Lower bounds from smaller clusters, for π⁺ π⁺ e⁻ e⁻

Four point charges move in continuous three-dimensional space, with H = Σ pᵢ²/2mᵢ + Σᵢ<ⱼ qᵢqⱼ/rᵢⱼ and ħ = 1. Particles 1 to 4 are π⁺, π⁺, e⁻, e⁻, with charges +1, +1, −1, −1 and masses 273.13, 273.13, 1, 1 in electron masses, so that energies are in hartree. Only Coulomb forces act, and nothing decays. E is the bottom of the spectrum, at zero total momentum, with identical particles symmetric in space. Labels such as 13 name groups of particles. Bound E by splitting H.

Bounds are rounded outwards (lower ones down, upper ones up). Gaps, and percentages of them, come from the printed numbers.

If H is split into pieces, E is at least the sum of their ground energies. An attraction −g/r with kinetic energy νk²/2, where the momentum k is conjugate to the separation, has the ground energy −g²/(2ν). An isolated pair has ν = 1/mᵢ + 1/mⱼ:
attracting pairs | g | ν | energy alone
13, 14, 23, 24 | 1 | 1/273.13 + 1 | −0.4982

Drop the repulsions (12, 34) and divide each particle's kinetic energy equally among its attractions. Rounded down, the pairs get ν₁₃ = ν₁₄ = ν₂₃ = ν₂₄ = 0.5018, so E ≥ −½[4 × 1/0.5018] ≥ −3.9857. Tuning the shares was found to gain under 1%.

At zero total momentum p₁ can be eliminated, and any combination Σcₙpₙ with cⱼ − cᵢ = 1 (and c₁ = 0) is conjugate to the separation of i and j. A semidefinite program picks
k₁₃ = 0.0587p₂ + p₃ + 0.0302p₄, ν₁₃ = 0.531
k₁₄ = 0.0587p₂ + 0.0302p₃ + p₄, ν₁₄ = 0.531
k₂₃ = −0.0587p₂ + 0.9413p₃ − 0.0285p₄, ν₂₃ = 0.531
k₂₄ = −0.0587p₂ − 0.0285p₃ + 0.9413p₄, ν₂₄ = 0.531
To four decimals, Σνk² is 0.0073p₂² + 1.0024p₃² + 1.0024p₄² + 0.0073p₂·p₃ + 0.0073p₂·p₄ + 0.0072p₃·p₄, and twice the kinetic energy is 0.0073p₂² + 1.0037p₃² + 1.0037p₄² + 0.0073p₂·p₃ + 0.0073p₂·p₄ + 0.0073p₃·p₄. Unrounded, the latter minus the former is positive semidefinite. So E ≥ −½[4 × 1/0.531] ≥ −3.7665.

A triple can also keep part of a repulsion. Each takes a positive part of the kinetic form, which fixes its three ν (rounded here, with their shares of the isolated values; the rest of each is spent in triples that lack that pair). Its energy is at least inf (hφ)/φ for its Hamiltonian h and any φ > 0 (Barta). Here log φ is a polynomial of 255 terms in compactified distances, and Bernstein expansions verify the infimum. With optimized shares:
134 (and likewise 234): potential −0.46/r₁₃ − 0.46/r₁₄ + 0.5/r₃₄, with ν₁₃ = 0.2733 (27%), ν₁₄ = 0.2733 (27%), ν₃₄ = 0.4590 (23%). Its pair 13 alone would have −0.3871, and the triple is above −0.39134.
123 (and likewise 124): potential −0.54/r₁₃ − 0.54/r₂₃ + 0.5/r₁₂, with ν₁₃ = 0.5007 (50%), ν₂₃ = 0.5007 (50%), ν₁₂ < 0.0001. Its pair 13 alone would have −0.2912, and the triple is above −0.37444.
So E ≥ −2 × 0.39134 − 2 × 0.37444 ≥ −1.5316.

Alternatively, keep all six forces. At each distance R of its nuclei, a hydrogen molecule's electrons lie above the clamped curve W(R), which includes 1/R and is bounded below separately. Let −ε(s) be the resulting lower bound on the nuclear motion sk²/2 + W, so that ε(0) = 1.1746. Let 3 and 4 play the molecule's electrons, with an inverse mass of at least a = 1, and keep only the relative motion of 1 and 2, whose inverse masses, rounded down, add up to ν = 0.007322. Scaling gives s = ν/a ≥ 0.0073, and E ≥ −ε/a = −1.1495/1 ≥ −1.1495.

From above, 200 correlated Gaussians give E ≤ −1.1457, in ball arithmetic. Relative to that energy:
pieces | E ≥ | gap | seconds
pairs, equal shares | −3.9857 | 248% | –
pairs, mixed momenta | −3.7665 | 229% | 0.02
triples | −1.5316 | 34% | 46
one hydrogen molecule | −1.1495 | 0.33% | –
Thus −1.1495 ≤ E ≤ −1.1457, from the row for one hydrogen molecule. Triples close 85% of the gap that pairs leave.

The rest is uncertified. The triples' own trial energies add up to −1.5112, so up to about 5.3% of their gap comes from bounding them, and the rest from the splitting. In the Gaussian state the repulsion is 0.677 (12) and 0.566 (34), or 47% of the pairs' gap of 2.6208. Each triple's mean in that state exceeds its bound. The last column is the loss, relative to |E|, of the best splitting without that triple and its copies.
triple | mean | excess, over all copies | loss without it
134 (×2) | −0.23847 | 0.30574 | 29%
123 (×2) | −0.33439 | 0.08010 | 106%

The relaxations' optimal ⟨1/r⟩, beside the Gaussian state's:
pairs | coupling | pairs' optimum | triples' optimum | Gaussians
12 | +1 | dropped | 0.55 | 0.677
13, 14, 23, 24 | −1 | 1.88 | 0.94 | 0.884
34 | +1 | dropped | 0.17 | 0.566